13 repelling beads joined by 16 springs into two beads bridged by strands of 1, 2, 3, 5 and 5 springs

Classical beads a to m move in three dimensions. Each of the springs ab, ai, bc, cd, ce, cg, cm, de, df, dh, dj, fg, hi, jk, kl, lm has the energy r²/2, and each of the 78 pairs of beads adds 1/r, r being their distance. Springs can cross. Enclose the lowest energy E₀.

Bounds are rounded outwards (lower ones down, upper ones up), the best c down, and energies in other dimensions up. Unless stated otherwise, gaps come from the printed bounds.

For any w > 0, 1/r ≥ m(w) − wr²/2 with m = (3/2)w^(1/3), and equality at w = 1/r³. Giving each pair a weight w leaves Σ m(w) plus a quadratic form in the positions, with the matrix Ω = L − L(w), where L is the springs' graph Laplacian and L(w) that of the weights. So Ω ⪰ 0 proves E₀ ≥ Σ m(w).

Equal weights. The degrees are 2, 2, 5, 5, 2, 2, 2, 2, 2, 2, 2, 2, 2, and det(λ − L) = λ(λ² − 3λ + 1)(λ² − 5λ + 5)(λ⁴ − 10λ³ + 31λ² − 36λ + 13)(λ⁴ − 14λ³ + 65λ² − 118λ + 67). Its lowest nonzero root, 0.382, must cover the eigenvalue 13w of L(w), so w = 0.02938 (rounded down) and E₀ ≥ 36.10.

Paths. There are 16, 26, 24, 10, 2 pairs at graph distances D = 1, 2, 3, 4, 5. Try w = c/D³. By Cauchy–Schwarz a pair's r² is at most D times the sum of r² along a shortest path, so it loads each spring there by c/D², shared equally among such paths. The loads, divided by c, are
bc cm dh dj: 1 + 5/4 + (15/2)/9 + 4/16 + 1/25 = 3.3733
cd: 1 + 5/4 + 7/9 + (10/3)/16 + (2/3)/25 = 3.2628
cg df: 1 + 4/4 + 4/9 + 2/16 = 2.5694
ab hi jk lm: 1 + 2/4 + (9/2)/9 + 3/16 + 1/25 = 2.2275
ce de: 1 + 3/4 + 2/9 = 1.9722
ai kl: 1 + 2/4 + (3/2)/9 + (5/3)/16 + (2/3)/25 = 1.7975
fg: 1 + 1/4 + 2/9 + (4/3)/16 = 1.5556
Loads up to 1 keep Ω ⪰ 0, so c ≈ 0.2964. The unrounded c gives m ≈ 1.0002, 0.5001, 0.3334, 0.2500, 0.2000 and E₀ ≥ 39.90. Testing Ω directly allows c = 0.4133, for 44.58.

Free weights. E is convex in the Gram matrix of the beads, so its minimum in 12 dimensions is easy to find, and its unrounded distances give the best w, here rounded down.
pairs | D | r | w | m | r in 3D
ab hi jk lm | 1 | 1.347 | 0.408 | 1.1125 | 1.36
ai kl | 1 | 1.252 | 0.509 | 1.1977 | 1.26
bc cm dh dj | 1 | 1.692 | 0.206 | 0.8859 | 1.71
cd | 1 | 1.411 | 0.355 | 1.0621 | 1.45
ce de | 1 | 1.212 | 0.561 | 1.2371 | 1.16
cg df | 1 | 1.445 | 0.331 | 1.0376 | 1.42
fg | 1 | 1.163 | 0.635 | 1.2893 | 1.16
ac cl di dk | 2 | 2.838 | 0.0437 | 0.5283 | 2.85
ah bi jl km | 2 | 2.196 | 0.0944 | 0.6830 | 2.22
bd ch cj dm | 2 | 2.500 | 0.0639 | 0.5997 | 2.55
be eh ej em | 2 | 2.326 | 0.0795 | 0.6450 | 2.10
bg fh fj gm | 2 | 2.576 | 0.0584 | 0.5820 | 2.45
bm hj | 2 | 2.967 | 0.0382 | 0.5052 | 3.20
cf dg | 2 | 1.931 | 0.138 | 0.7751 | 1.92
ef eg | 2 | 2.034 | 0.118 | 0.7357 | 2.39
ad ci ck dl | 3 | 3.134 | 0.0325 | 0.4787 | 3.16
ae ei ek el | 3 | 3.171 | 0.0313 | 0.4727 | 2.88
ag fi fk gl | 3 | 3.583 | 0.0217 | 0.4184 | 3.43
am bl hk ij | 3 | 4.157 | 0.0139 | 0.3607 | 4.44
bf fm gh gj | 3 | 3.071 | 0.0345 | 0.4883 | 2.98
bh jm | 3 | 2.401 | 0.0722 | 0.6246 | 2.45
bj hm | 3 | 3.817 | 0.0179 | 0.3924 | 4.04
af fl gi gk | 4 | 3.781 | 0.0184 | 0.3960 | 3.63
aj bk hl im | 4 | 4.504 | 0.0109 | 0.3326 | 4.78
al ik | 4 | 5.213 | 0.00705 | 0.2876 | 5.59
ak il | 5 | 5.361 | 0.00648 | 0.2797 | 5.73
Ω has the diagonal 0.803, 0.902, 2.923, 2.923, 0.199, 0.512, 0.512, 0.902, 0.803, 0.902, 0.803, 0.803, 0.902, and exact elimination finds only the positive pivots 0.803, 0.466, 1.67, 2.75, 0.02, 0.323, 0.01, 0.435, 0.003, 0.181, 0.01, 0.01. So E₀ ≥ 48.43. Weights of 14 digits (0.01 s) give 48.46, and with the best of 150 descents in 3D,
48.46 ≤ E₀ ≤ 48.60.

Relative to the upper bound, the gap is 26% with equal weights, 18% with paths, 8.3% with the best c and 0.29% with free weights. The relaxed optimum spans 4 dimensions (numerically), with Σx² = 36.0, 9.01, 8.75, 1.57 along its principal axes. The trial has Σx² = 41.5, 9.34, 6.32. Of the gap, from unrounded values, 1.0% is the quadratic form Ω, and the tangents lose 99.0%, led by the rows of ef (30.6%), be (19.8%) and ae (12.5%). The best energies found in 1D (64.33) and in 2D (50.21) obey the same bound.